# Superexchange as a rigorous lower bound: the π electrons of the radical C=C1[CH]C1

The radical C₄H₅ (SMILES C=C1[CH]C1, with its heavy atoms numbered from the left). Bond lengths in Å: C1–C2 1.34. We keep 3 electrons in 3 atom-centred combinations of ROHF/6-31G orbitals of the doublet, and freeze the other 26. They are 1 = p(C1), 2 = p(C2), 3 = p(C3). Only the Coulomb integrals (pp|qq) are kept, and the mean field of the others is included in h.

H = Σ h_pq E_pq + ½ Σ (pq|rs) (E_pq E_rs − δ_qr E_ps), where E_pq = a†_p↑ a_q↑ + a†_p↓ a_q↓. It is defined by these rounded integrals, in millihartree, with h_pq = h_qp and (pq|rs) = (qp|rs) = (rs|pq). Any others are zero.
h11 = −889, h22 = −1014, h33 = −866, h12 = −157, h13 = 29, h23 = −137
(11|11) = 587, (11|22) = 332, (11|33) = 189, (22|22) = 645, (22|33) = 318, (33|33) = 566

Proved bounds are rounded outwards, and the gaps between them come from the printed numbers. Means, estimates and other approximate numbers below are rounded one at a time, so a list of them can miss its exact total in the last digit, and one that shows as zero may just be small. The bounds and gains that are used to compare choices come from unrounded coefficients, so a proof with rounded ones can differ from them. Choices that are combined are tuned again together, so their gains do not simply add.

The aim is to bound the lowest energy E of 3 electrons from below, starting from the limit of weak hopping. Write n_p = E_pp, T_pq = E_pq + E_qp and S_p for the spin in orbital p, with numbers in place of subscripts, as in T12.

## Charges, spins and hops

H = D − 157 T12 + 29 T13 − 137 T23,
where D depends only on the occupations. It is Σ h_pp n_p, plus (pp|pp) for each doubly occupied orbital, plus (pp|qq) n_p n_q for each p < q.

Writing the occupations of orbitals 1 to 3 in a row, D is lowest for 111, where it is −1930. If the hops t T_pq between two singly occupied orbitals lead to occupations that are higher by Δ and Δ′, second-order perturbation theory lowers their singlet by J ≈ 2t²/Δ + 2t²/Δ′. That is Anderson's superexchange, which is an estimate and not a bound.

| hop | t | rise in D | estimated J |
| --- | --- | --- | --- |
| T12 | −157 | 251 (to 201), 317 (to 021) | 351.9 |
| T13 | 29 | 389 (to 210), 386 (to 012) | 8.7 |
| T23 | −137 | 322 (to 120), 253 (to 102) | 264.9 |

## A trial state

H is small enough to diagonalize numerically, so we use the ground state to choose the total spin and up to six ways to pair the spins. Start from a spin state Φ with the occupations 111, creating the electrons in the order of their orbitals. A bracket [pq] means that the spins of p and q are ↑↓ − ↓↑, and any other lone spin is up. Then mix in the hops, with amplitudes that are tuned between 0 and twice the estimate −t/Δ, and rounded:
Φ = 5[12] − 2[13]
X = 0.56 E12 + 0.5 E21 − 0.15 E13 + 0.41 E23 + 0.44 E32
ψ = (1 + X + X²/2) Φ
Summing exactly over its determinants gives, for the main couplings and hops,
⟨S1·S2⟩ ≈ −0.39, ⟨S2·S3⟩ ≈ −0.24
⟨T12⟩ ≈ 1.46, ⟨T23⟩ ≈ 1.04
The hops contribute −371.9 to its energy and the rest of H −1825.7, both rounded up, so E ≤ −2197.6.

## Completing the square on each hop

When orbitals p and q hold two electrons, T_pq connects only their singlet |s⟩ to |20⟩ and |02⟩, each with the amplitude √2. For any α, α′ > 0 take the vectors x = α|20⟩ + √2 t|s⟩ and y = α′|02⟩ + √2 t|s⟩. The nonnegative operator xx†/α + yy†/α′ is then that part of t T_pq, plus α|20⟩⟨20| + α′|02⟩⟨02| + J|s⟩⟨s|. When they hold one or three electrons, T_pq has the eigenvalues ±1, so t T_pq + |t| ≥ 0. Altogether,
t T_pq ≥ −F(n_p, n_q) − J |s⟩⟨s|, with J = 2t²/α + 2t²/α′,
where F(2, 0) = α, F(0, 2) = α′, F = |t| when n_p + n_q is odd, and F = 0 otherwise. On singly occupied orbitals |s⟩⟨s| = ¼ − S_p·S_q.

A larger α gives a smaller J, but it is taken from the energy of the ionic occupations, which mustn't sink below the rest. So α can be about Δ, less |t| for each other hop that the transfer leaves with an odd number of electrons, plus the spin energy that the transfer destroys. Occupations with two transfers limit the sum of two α, and at a fixed sum, Σ t²/α is least with each α in proportion to |t|. These values were tuned numerically, and each J is rounded up. To allow for rounding, the tuning for a proof keeps 1.5 millihartree to spare on all the occupations but those of Φ.

| hop | Σ of the sizes of the other hops at its ends | α | α′ | J |
| --- | --- | --- | --- | --- |
| T12 | 166 | 396 | 462 | 231.2 |
| T13 | 294 | 406 | 403 | 8.4 |
| T23 | 186 | 447 | 378 | 183.3 |

Now H is at least D − Σ F plus spin terms. These are −J/4 for each hop whose orbitals are both singly occupied, and the Heisenberg model
231.2 S1·S2 + 8.4 S1·S3 + 183.3 S2·S3

## Bounding the spins

Each S_p·S_q lies between −¾ and ¼, which gives about −317.2. But a spin can't satisfy all its couplings at once, so split the model into clusters and bound each whole. Three spins with the couplings a, b and c have their lowest doublet at −(a + b + c)/4 − ½ √(a² + b² + c² − ab − bc − ca), because adding (a + b + c)/4 leaves an operator whose square is constant on doublets.

- 231.2 S1·S2 + 8.4 S1·S3 + 183.3 S2·S3 has a, b, c = 231.2, 8.4, 183.3, so the lowest doublet is near −207.3 and the state with all spins up near 105.7. It is at least −207.3.

With −J/4 for each hop between lone spins, summed and rounded down, the spin terms in 111 are at least −207.3 − 105.8 = −313.1.

## Checking the occupations

An empty or doubly occupied orbital has no spin, so it drops out of its clusters, and what is left of each is bounded in the same way, rounding down. What remains is a classical problem: to find the lowest total among the 7 ways to occupy the orbitals. The closest contenders are these.

| occupations | D − D(111) | Σ F | spin terms, at least | total |
| --- | --- | --- | --- | --- |
| 111 | 0 | 0 | −313.1 | −313.1 |
| 201 | 251 | 562 | 0 | −311 |
| 102 | 253 | 564 | 0 | −311 |
| 021 | 317 | 628 | 0 | −311 |
| 120 | 322 | 633 | 0 | −311 |
| 012 | 386 | 697 | 0 | −311 |
| 210 | 389 | 700 | 0 | −311 |

Hence E ≥ −1930 − 313.1 = −2243.1.

The lower bound is at most 45.5 below the upper bound. Evaluating each nonnegative part in ψ shows where that slack lies.

| part | slack |
| --- | --- |
| the squares for T12 | 7.9 |
| the squares for T13 | 24.0 |
| the squares for T23 | 12.6 |
| the bounds on the spin terms | 0.2 |
| occupations whose total isn't the lowest | 0.7 |
| rounding of the total and of the rows above | 0.1 |

## Result

So −2243.1 ≤ E ≤ −2197.6 is proved for this Hamiltonian. The window is 45.5 millihartree wide. Diagonalizing in floating point gives E ≈ −2198.4, which isn't part of the proof.

# The same method for the π electrons of the radical C=C1[CH]C1 with its C1–C2 bond stretched to 1.55 Å

The radical C₄H₅ (SMILES C=C1[CH]C1, with its heavy atoms numbered from the left), with its C1–C2 bond stretched from 1.34 to 1.55 Å. Bond lengths in Å: C2–C3 1.36. We keep 3 electrons in 3 atom-centred combinations of ROHF/6-31G orbitals of the doublet, and freeze the other 26. They are 1 = p(C1), 2 = p(C2), 3 = p(C3). Only the Coulomb integrals (pp|qq) are kept, and the mean field of the others is included in h.

H = Σ h_pq E_pq + ½ Σ (pq|rs) (E_pq E_rs − δ_qr E_ps), where E_pq = a†_p↑ a_q↑ + a†_p↓ a_q↓. It is defined by these rounded integrals, in millihartree, with h_pq = h_qp and (pq|rs) = (qp|rs) = (rs|pq). Any others are zero.
h11 = −852, h22 = −993, h33 = −882, h12 = −110, h13 = 23, h23 = −142
(11|11) = 572, (11|22) = 295, (11|33) = 177, (22|22) = 630, (22|33) = 325, (33|33) = 594

The aim is to bound the lowest energy E of 3 electrons from below, starting from the limit of weak hopping.

## Charges, spins and hops

H = D − 110 T12 + 23 T13 − 142 T23,
where D depends only on the occupations. It is Σ h_pp n_p, plus (pp|pp) for each doubly occupied orbital, plus (pp|qq) n_p n_q for each p < q.

Writing the occupations of orbitals 1 to 3 in a row, D is lowest for 111, where it is −1930.

| hop | t | rise in D | estimated J |
| --- | --- | --- | --- |
| T12 | −110 | 270 (to 201), 342 (to 021) | 160.4 |
| T13 | 23 | 395 (to 210), 417 (to 012) | 5.2 |
| T23 | −142 | 312 (to 120), 262 (to 102) | 283.2 |

## A trial state

H is small enough to diagonalize numerically, so we use the ground state to choose the total spin and up to six ways to pair the spins. Start from a spin state Φ with the occupations 111, creating the electrons in the order of their orbitals. A bracket [pq] means that the spins of p and q are ↑↓ − ↓↑, and any other lone spin is up. Then mix in the hops, with amplitudes that are tuned between 0 and twice the estimate −t/Δ, and rounded:
Φ = 5[23] − 2[12]
X = 0.43 E12 + 0.39 E21 − 0.12 E13 + 0.45 E23 + 0.48 E32
ψ = (1 + X + X²/2) Φ
Summing exactly over its determinants gives, for the main couplings and hops,
⟨S1·S2⟩ ≈ −0.20, ⟨S2·S3⟩ ≈ −0.44
⟨T12⟩ ≈ 0.85, ⟨T23⟩ ≈ 1.56
The hops contribute −314.33 to its energy and the rest of H −1831.37, both rounded up, so E ≤ −2145.7.

## Completing the square on each hop

These values were tuned numerically, and each J is rounded up.

| hop | Σ of the sizes of the other hops at its ends | α | α′ | J |
| --- | --- | --- | --- | --- |
| T12 | 165 | 354 | 426 | 125.2 |
| T13 | 252 | 392 | 414 | 5.3 |
| T23 | 133 | 428 | 378 | 201 |

Now H is at least D − Σ F plus spin terms. These are −J/4 for each hop whose orbitals are both singly occupied, and the Heisenberg model
125.2 S1·S2 + 5.3 S1·S3 + 201 S2·S3

## Bounding the spins

Each S_p·S_q lies between −¾ and ¼, which gives about −248.6. But a spin can't satisfy all its couplings at once, so split the model into clusters and bound each whole.

- 125.2 S1·S2 + 5.3 S1·S3 + 201 S2·S3 has a, b, c = 125.2, 5.3, 201, so the lowest doublet is near −168.3 and the state with all spins up near 82.9. It is at least −168.4.

With −J/4 for each hop between lone spins, summed and rounded down, the spin terms in 111 are at least −168.4 − 82.9 = −251.3.

## Checking the occupations

What remains is a classical problem: to find the lowest total among the 7 ways to occupy the orbitals. The closest contenders are these.

| occupations | D − D(111) | Σ F | spin terms, at least | total |
| --- | --- | --- | --- | --- |
| 111 | 0 | 0 | −251.3 | −251.3 |
| 102 | 262 | 511 | 0 | −249 |
| 201 | 270 | 519 | 0 | −249 |
| 120 | 312 | 561 | 0 | −249 |
| 021 | 342 | 591 | 0 | −249 |
| 210 | 395 | 644 | 0 | −249 |
| 012 | 417 | 666 | 0 | −249 |

Hence E ≥ −1930 − 251.3 = −2181.3.

The lower bound is at most 35.6 below the upper bound.

| part | slack |
| --- | --- |
| the squares for T12 | 12.8 |
| the squares for T13 | 16.4 |
| the squares for T23 | 5.5 |
| the bounds on the spin terms | 0.1 |
| occupations whose total isn't the lowest | 0.8 |

## Result

So −2181.3 ≤ E ≤ −2145.7 is proved for this Hamiltonian. The window is 35.6 millihartree wide. Diagonalizing in floating point gives E ≈ −2145.8, which isn't part of the proof.

# The same method for the π electrons of the radical C=C1[CH]C1 with its C1–C2 bond stretched to 2.20 Å

The radical C₄H₅ (SMILES C=C1[CH]C1, with its heavy atoms numbered from the left), with its C1–C2 bond stretched from 1.34 to 2.20 Å. Bond lengths in Å: C2–C3 1.36. We keep 3 electrons in 3 atom-centred combinations of ROHF/6-31G orbitals of the doublet, and freeze the other 26. They are 1 = p(C1), 2 = p(C2), 3 = p(C3). Only the Coulomb integrals (pp|qq) are kept, and the mean field of the others is included in h.

H = Σ h_pq E_pq + ½ Σ (pq|rs) (E_pq E_rs − δ_qr E_ps), where E_pq = a†_p↑ a_q↑ + a†_p↓ a_q↓. It is defined by these rounded integrals, in millihartree, with h_pq = h_qp and (pq|rs) = (qp|rs) = (rs|pq). Any others are zero.
h11 = −772, h22 = −908, h33 = −861, h12 = −39, h13 = 9, h23 = −138
(11|11) = 572, (11|22) = 226, (11|33) = 147, (22|22) = 619, (22|33) = 323, (33|33) = 602

The aim is to bound the lowest energy E of 3 electrons from below, starting from the limit of weak hopping.

## Charges, spins and hops

H = D − 39 T12 + 9 T13 − 138 T23,
where D depends only on the occupations. It is Σ h_pp n_p, plus (pp|pp) for each doubly occupied orbital, plus (pp|qq) n_p n_q for each p < q.

Writing the occupations of orbitals 1 to 3 in a row, D is lowest for 111, where it is −1845.

| hop | t | rise in D | estimated J |
| --- | --- | --- | --- |
| T12 | −39 | 306 (to 201), 433 (to 021) | 17.0 |
| T13 | 9 | 417 (to 210), 463 (to 012) | 0.7 |
| T23 | −138 | 328 (to 120), 247 (to 102) | 270.3 |

## A trial state

H is small enough to diagonalize numerically, so we use the ground state to choose the total spin and up to six ways to pair the spins. Start from a spin state Φ with the occupations 111, creating the electrons in the order of their orbitals. A bracket [pq] means that the spins of p and q are ↑↓ − ↓↑, and any other lone spin is up. Then mix in the hops, with amplitudes that are tuned between 0 and twice the estimate −t/Δ, and rounded:
Φ = [23]
X = 0.12 E12 + 0.11 E21 − 0.01 E13 − 0.02 E31 + 0.37 E23 + 0.44 E32
ψ = (1 + X + X²/2) Φ
Summing exactly over its determinants gives, for the main couplings and hops,
⟨S2·S3⟩ ≈ −0.54
⟨T12⟩ ≈ 0.18, ⟨T23⟩ ≈ 1.76
The hops contribute −250.6877 to its energy and the rest of H −1766.3127, both rounded up, so E ≤ −2017.0.

## Completing the square on each hop

These values were tuned numerically, and each J is rounded up.

| hop | Σ of the sizes of the other hops at its ends | α | α′ | J |
| --- | --- | --- | --- | --- |
| T12 | 147 | 343 | 470 | 15.4 |
| T13 | 177 | 424 | 470 | 0.8 |
| T23 | 48 | 464 | 383 | 181.6 |

Now H is at least D − Σ F plus spin terms. These are −J/4 for each hop whose orbitals are both singly occupied, and the Heisenberg model
15.4 S1·S2 + 0.8 S1·S3 + 181.6 S2·S3

## Bounding the spins

Each S_p·S_q lies between −¾ and ¼, which gives about −148.4. But a spin can't satisfy all its couplings at once, so split the model into clusters and bound each whole.

- 15.4 S1·S2 + 0.8 S1·S3 + 181.6 S2·S3 has a, b, c = 15.4, 0.8, 181.6, so the lowest doublet is near −136.4 and the state with all spins up near 49.5. It is at least −136.5.

With −J/4 for each hop between lone spins, summed and rounded down, the spin terms in 111 are at least −136.5 − 49.5 = −186.

## Checking the occupations

What remains is a classical problem: to find the lowest total among the 7 ways to occupy the orbitals. The closest contenders are these.

| occupations | D − D(111) | Σ F | spin terms, at least | total |
| --- | --- | --- | --- | --- |
| 111 | 0 | 0 | −186 | −186 |
| 102 | 247 | 431 | 0 | −184 |
| 201 | 306 | 490 | 0 | −184 |
| 120 | 328 | 512 | 0 | −184 |
| 210 | 417 | 601 | 0 | −184 |
| 021 | 433 | 617 | 0 | −184 |
| 012 | 463 | 647 | 0 | −184 |

Hence E ≥ −1845 − 186 = −2031.

The lower bound is at most 14.0 below the upper bound.

| part | slack |
| --- | --- |
| the squares for T12 | 8.8 |
| the squares for T13 | 3.6 |
| the squares for T23 | 0.9 |
| the bounds on the spin terms | 0.2 |
| occupations whose total isn't the lowest | 0.6 |
| rounding of the total and of the rows above | −0.1 |

## Result

So −2031.0 ≤ E ≤ −2017.0 is proved for this Hamiltonian. The window is 14.0 millihartree wide. Diagonalizing in floating point gives E ≈ −2017.1, which isn't part of the proof.